An electron around a charged core in a spherical shell: local-energy bounds

In effective atomic units, H = −½∇² − 1/r acts in the 3D continuum region 1 < r < 2, with ψ = 0 on both walls. Bound E, the lowest level with ℓ = 2, from both sides. Levels are counted within that sector.

Bounds, including intermediate ones, are rounded outwards (lower ones down, upper ones up). Gaps and shortfalls come from the printed numbers.

Since −1/r ≥ −1, and the lowest level without it is at least 6.321, E ≥ 5.321. Removing the walls at r = 1 and 2 lowers every level, to the Coulomb level n = 2 + 1 = 3, so E ≥ −1²/(2·3²) ≥ −0.05556. A share 0.094 of the kinetic energy holds −1/r above its level n = 3, −(1/18)/0.094. The other 0.906 sees the empty cavity, whose lowest level exceeds 6.321, so E ≥ 0.906·6.321 − (1/18)/0.094 ≥ 5.135.

Put r = 1 + x and write the radial function as f(x)/r. On 0 < x < 1,
  Hf = [−(1 + 2x + x²)f″ + (4 − 2x)f]/(2 + 4x + 2x²).
The boundary conditions are f(0) = 0 and f(1) = 0. If f > 0 inside, E lies between the extremes of the local energy e = Hf/f (Barta). For e to stay finite, f needs f″(0) = 0 and f″(1) = 0.

Degree 4 allows:
  f = x(1 − x)(1 + x − x²) = x − 2x³ + x⁴,
  f′ = 1 − 6x² + 4x³,
  f″ = −12x + 12x²,
  (2 + 4x + 2x²)·Hf = 16x + 10x² − 20x³ − 4x⁴ − 2x⁵,
  e = (8 + 13x + 3x² + x³)/(1 + 3x + 2x² − x³ − x⁴).
Expand both polynomials in x^j(1 − x)^(4 − j):
j | numerator | denominator | ratio
0 | 8 | 1 | 8.00
1 | 45 | 7 | 6.43
2 | 90 | 17 | 5.29
3 | 78 | 16 | 4.88
4 | 25 | 4 | 6.25
The denominators are positive, so f has no other zero and e is a weighted mean of the ratios. Rows 3 and 0, rounded outwards, prove 4.87 ≤ E ≤ 8.00.

Degree 6 does better:
  f = x(1 − x)(14 + 14x − 3x² − 17x³ + 7x⁴) = 14x − 17x³ − 14x⁴ + 24x⁵ − 7x⁶,
  f′ = 14 − 51x² − 56x³ + 120x⁴ − 42x⁵,
  f″ = −102x − 168x² + 480x³ − 210x⁴,
  (2 + 4x + 2x²)·Hf = 158x + 344x² − 110x³ − 604x⁴ + 64x⁵ + 134x⁶ + 14x⁷,
  e = (79 + 251x + 196x² − 106x³ − 74x⁴ − 7x⁵)/(14 + 42x + 39x² − 9x³ − 30x⁴ − 3x⁵ + 7x⁶).
Expand both polynomials in x^j(1 − x)^(6 − j):
j | numerator | denominator | ratio
0 | 79 | 14 | 5.643
1 | 725 | 126 | 5.754
2 | 2636 | 459 | 5.743
3 | 4768 | 847 | 5.629
4 | 4479 | 807 | 5.550
5 | 2040 | 360 | 5.667
6 | 339 | 60 | 5.650
Rows 4 and 1 prove 5.550 ≤ E ≤ 5.754. Subdivision sharpens that to 5.621 ≤ E ≤ 5.711, with e least near x = 0.65.

The next level in the sector is Δ ≈ 14.9 higher. Polynomials fitted to flatten e about a numerical solution's energy, checked exactly, give:
degree | lower | upper | gap/Δ | seconds
6 | 5.604 | 5.695 | 0.0061 | 0.007
8 | 5.6465 | 5.6505 | 2.7e-4 | 0.01
10 | 5.648460 | 5.648535 | 5.0e-6 | 0.02
12 | 5.6484945 | 5.6484992 | 3.2e-7 | 0.02

At E ≈ 5.648 the eigenfunction's series begins x − 1.22x³ − 0.833x⁴ + 1.24x⁵, and f/14 begins x − 1.21x³ − x⁴ + 1.71x⁵. The printed f of degree 6 has ⟨r⟩ ≈ 1.506, against 1.506 for the eigenfunction (both uncertified). Its bounds are 0.0060 Δ apart, while its mean energy is only 2.8e-6 Δ above E (from unrounded values). The comparison bounds fall short of the best upper bound by 0.022 Δ (potential's minimum), 0.38 Δ (free atom) and 0.034 Δ (shared kinetic energy).

Local-energy bounds on the same level with ∂ψ/∂r = −σψ at r = 2:
σ | lower | upper
0 | 1.142 | 1.143
0.5 | 1.719 | 1.720
5 | 4.028 | 4.030
∞ (ψ = 0) | 5.648 | 5.649